Lattice gas on a chain with the infinite-range repulsion 36/r², altered at short range

Each site of an infinite chain holds at most one classical particle, and every pair at distance r costs V(r) = 36/r², except that V(2) = 36. Bound the least energy per site, E₀, over all configurations of density θ = 2/5, 4/9, 6/11 or 5/8.

Bounds, including those on the terms of a sum, are rounded outwards (lower ones down, upper ones up) after allowing for numerical error, so even a round value can move by one in the last place. Gaps come from the printed bounds.

Number the particles along the chain. The distance from one to its k-th successor is an integer with mean k/θ. If a potential U is convex, Jensen's inequality says that it costs least when that distance takes only the two nearest integers. Summing over k gives Hubbard's lower bound.

Here V = 36, 36, 4, 9/4, 36/25, 1, … is not convex, as its second difference is −32 at r = 2. The greatest convex U below V differs from it in U(2) = 20.

Another bound treats distances below R exactly, by a linear program over the frequencies of R-site windows. The positive tail can be dropped, or kept as a convex potential by extending it linearly inwards. For R = 3 the extension is 15/2 and 23/4 at r = 1 and 2, which leaves 57/2 and 121/4 for the windows. Hubbard's bound on the convex part is then added to theirs.

At θ = 2/5, k = 1 to 2 cost at least (U(2) + U(3))/2 = 12 and U(5) = 1.44 per particle. Each further 2 in k adds 5 to the distances, and all those terms add at least 2.2850. The sum, times θ, gives E₀ ≥ 6.2900. The most even pattern, 10100 repeated, has E ≤ 9.4901. Repeating 1100100100 does better, with E ≤ 6.3719. So Hubbard's bound leaves a gap of 1.3% of that energy. The table gives the lower bounds from windows, with their gaps.

R | tail dropped | tail kept
3 | 3.6000 (44%) | 6.2900 (1.3%)
6 | 5.2499 (18%) | 6.3640 (0.12%)
8 | 5.6674 (11%) | 6.3694 (0.039%)
10 | 5.7148 (10%) | 6.3694 (0.039%)

So 6.3694 ≤ E₀ ≤ 6.3719.

At θ = 4/9, k = 1 to 4 cost at least (3U(2) + U(3))/4 = 16, (U(4) + U(5))/2 = 1.845, (U(6) + 3U(7))/4 ≥ 0.8010 and U(9) ≥ 0.4444 per particle. Each further 4 in k adds 9 to the distances, and all those terms add at least 1.5766. The sum, times θ, gives E₀ ≥ 9.1853. The most even pattern, 101010100 repeated, has E ≤ 14.5187. Repeating 110011001001100100 does better, with E ≤ 9.2463. So Hubbard's bound leaves a gap of 0.66%.

R | tail dropped | tail kept
3 | 6.0000 (35%) | 9.1853 (0.66%)
6 | 7.9411 (14%) | 9.2361 (0.11%)
8 | 8.3346 (9.9%) | 9.2361 (0.11%)
10 | 8.4629 (8.5%) | 9.2436 (0.029%)

So 9.2436 ≤ E₀ ≤ 9.2463.

At θ = 6/11, k = 1 to 6 cost at least (U(1) + 5U(2))/6 ≥ 22.6666, (U(3) + 2U(4))/3 ≥ 2.8333, (U(5) + U(6))/2 = 1.22, (2U(7) + U(8))/3 ≥ 0.6772, (5U(9) + U(10))/6 ≥ 0.4303 and U(11) ≥ 0.2975 per particle. Each further 6 in k adds 11 to the distances, and all those terms add at least 1.6466. The sum, times θ, gives E₀ ≥ 16.239. The most even pattern, 11010101010 repeated, has E ≤ 23.512. Repeating 11011001100 does better, with E ≤ 17.752. So Hubbard's bound leaves a gap of 8.5%.

R | tail dropped | tail kept
3 | 13.090 (26%) | 17.693 (0.33%)
6 | 15.829 (11%) | 17.743 (0.051%)
8 | 16.343 (7.9%) | 17.743 (0.051%)
10 | 16.590 (6.5%) | 17.749 (0.017%)

So 17.749 ≤ E₀ ≤ 17.752.

At θ = 5/8, k = 1 to 5 cost at least (2U(1) + 3U(2))/5 = 26.4, (4U(3) + U(4))/5 = 3.65, (U(4) + 4U(5))/5 = 1.602, (3U(6) + 2U(7))/5 ≥ 0.8938 and U(8) = 0.5625 per particle. Each further 5 in k adds 8 to the distances, and all those terms add at least 2.5561. The sum, times θ, gives E₀ ≥ 22.290. The most even pattern, 11011010 repeated, has E ≤ 28.291. Repeating 1101101101101100 does better, with E ≤ 26.350. So Hubbard's bound leaves a gap of 15%.

R | tail dropped | tail kept
3 | 20.250 (23%) | 26.290 (0.23%)
6 | 23.703 (10%) | 26.336 (0.053%)
8 | 24.523 (6.9%) | 26.346 (0.015%)
10 | 24.860 (5.7%) | 26.346 (0.015%)

So 26.346 ≤ E₀ ≤ 26.350.

The linear programs took 0.7 s.